The order of the levels of a Song–Lin-type potential for strangeonium

In the continuum in three dimensions, H = −2∇² + V(r), in GeV and GeV⁻¹, for two quarks of mass 0.5, with V(r) = −0.9/√r + 0.5√r. A level's label starts with its number of radial nodes plus one. In what order do the lowest levels come, and how short a proof does each step have?

Bounds are rounded outwards (lower ones down, upper ones up), and each staircase's heights away from the curve that it bounds, sometimes with an extra margin. Gaps between levels come from the printed numbers.

At a fixed energy ε, w = √r times the radial function obeys w″ = Qw in the variable ln r, with Q = (ℓ + ½)² + 0.5r²(V − ε). By Sturm's theorem its zeros count the sector's levels below ε, and raising Q can only remove zeros. So a staircase above Q can prove that one level is below ε, and a staircase below Q that the next is above. The table lists consecutive levels from a validated integration, with the running number of states, not counting spin. It then gives the uncertified kinetic energy, the gap to the next level, between the middles of their intervals and relative to the lower one's kinetic energy, a separating ε, and the fewest steps found for the two staircases, with at most 60 each and round radii.

level | E between | states | ⟨T⟩ | gap | ε | steps
1s | 0.6847 and 0.6848 | 1 | 0.357 | 122% | 1 | 5 + 4
1p | 1.1206 and 1.1207 | 4 | 0.388 | 46% | 1.21 | 9 + 14
2s | 1.2994 and 1.2995 | 5 | 0.417 | 28% | 1.38 | 18 + 11
1d | 1.4164 and 1.4165 | 10 | 0.421 | 33% | 1.46 | 14 + 9
2p | 1.5543 and 1.5544 | 13 | 0.445 | 21% | 1.62 | 18 + 11
1f | 1.6494 and 1.6495 | 20 | 0.452 | 9.1% | – | none found
3s | 1.6904 and 1.6905 | 21 | 0.469 | 16% | 1.74 | 37 + 34
2d | 1.7643 and 1.7644 | 26 | 0.473 | 17% | 1.82 | 17 + 11
1g | 1.8454 and 1.8455 | 35 | 0.480 | – | – | –

Two of these pairs of staircases are written out below. On a step of height ±k², let a be k times its length in ln r. Then y = w′/w becomes k(y + k tanh a)/(k + y tanh a) for +k², and k(y − k tan a)/(k + y tan a) for −k². A finite first step starts w at y = k, and the last step adds a zero if it's entered with y < −k. A wall is an infinitely high step, which starts w at zero or ends the count. Each row gives the radius where a step ends, its height (proved in interval arithmetic), a, the new y and the zeros so far. The proof itself uses unrounded a and y.

For 1p < 1.21, Q = 2.25 − 0.45r^(3/2) − 0.605r² + 0.25r^(5/2), and a staircase above Q must give at least one zero:
r | height | a | y | zeros
1.8 | 2.26 | – | 1.503 | 0
2.7 | 0.29 | 0.2183 | 1.012 | 0
3.5 | −1.16 | 0.2795 | 0.5535 | 0
4.4 | −2.37 | 0.3523 | −0.01100 | 0
6.9 | −3.44 | 0.8345 | −2.071 | 0
8.2 | −0.86 | 0.1601 | −3.473 | 0
9.8 | 5.51 | 0.4184 | −6.134 | 0
12.5 | 25.94 | 1.239 | 101.9 | 1
∞ | wall | – | – | 1

For 2s > 1.21, Q = 0.005(50 − 90r^(3/2) − 121r² + 50r^(5/2)), and a staircase below Q must give at most one zero:
r | height | a | y | zeros
0.27 | 0.15 | – | 0.3873 | 0
0.56 | −0.07 | 0.1930 | 0.2609 | 0
0.81 | −0.33 | 0.2120 | 0.1250 | 0
1.05 | −0.62 | 0.2043 | −0.03691 | 0
1.35 | −1.03 | 0.2551 | −0.3044 | 0
1.7 | −1.56 | 0.2879 | −0.7268 | 0
2.15 | −2.28 | 0.3546 | −1.565 | 0
2.8 | −3.33 | 0.4820 | −4.569 | 0
7.5 | −6.14 | 2.441 | −0.9717 | 1
8.7 | −4.52 | 0.3155 | −1.958 | 1
9.8 | −1.28 | 0.1347 | −2.758 | 1
11.5 | 3.5 | 0.2993 | −3.874 | 1
16.5 | 14.8 | 1.389 | −4.311 | 1
∞ | 81.84 | – | k ≈ 9.047 | 1

For 1d < 1.46, Q = 0.01(625 − 45r^(3/2) − 73r² + 25r^(5/2)), and a staircase above Q must give at least one zero:
r | height | a | y | zeros
2.35 | 6.26 | – | 2.502 | 0
3.2 | 2.72 | 0.5092 | 1.914 | 0
3.8 | 0.78 | 0.1518 | 1.543 | 0
4.4 | −0.58 | 0.1116 | 1.188 | 0
5 | −1.88 | 0.1753 | 0.8193 | 0
5.6 | −3.05 | 0.1979 | 0.4287 | 0
6.4 | −4.05 | 0.2687 | −0.1185 | 0
8.4 | −5.03 | 0.6099 | −1.750 | 0
9.4 | −3.49 | 0.2101 | −2.685 | 0
10.5 | −0.23 | 0.05307 | −3.858 | 0
11.5 | 4.28 | 0.1882 | −5.319 | 0
13.5 | 18.3 | 0.6859 | −10.67 | 0
18 | 79.02 | 2.557 | 10.15 | 1
∞ | wall | – | – | 1

For 2p > 1.46, Q = 0.01(225 − 45r^(3/2) − 73r² + 25r^(5/2)), and a staircase below Q must give at most one zero:
r | height | a | y | zeros
1.3 | 0.83 | – | 0.9110 | 0
2 | −0.53 | 0.3136 | 0.4801 | 0
2.65 | −1.96 | 0.3940 | −0.08919 | 0
3.3 | −3.46 | 0.4080 | −0.9122 | 0
4.2 | −5.47 | 0.5640 | −3.175 | 0
10 | −9.55 | 2.681 | −1.087 | 1
11.5 | −5.93 | 0.3403 | −2.315 | 1
13.5 | 0.27 | 0.08332 | −3.608 | 1
∞ | 14.29 | – | k ≈ 3.780 | 1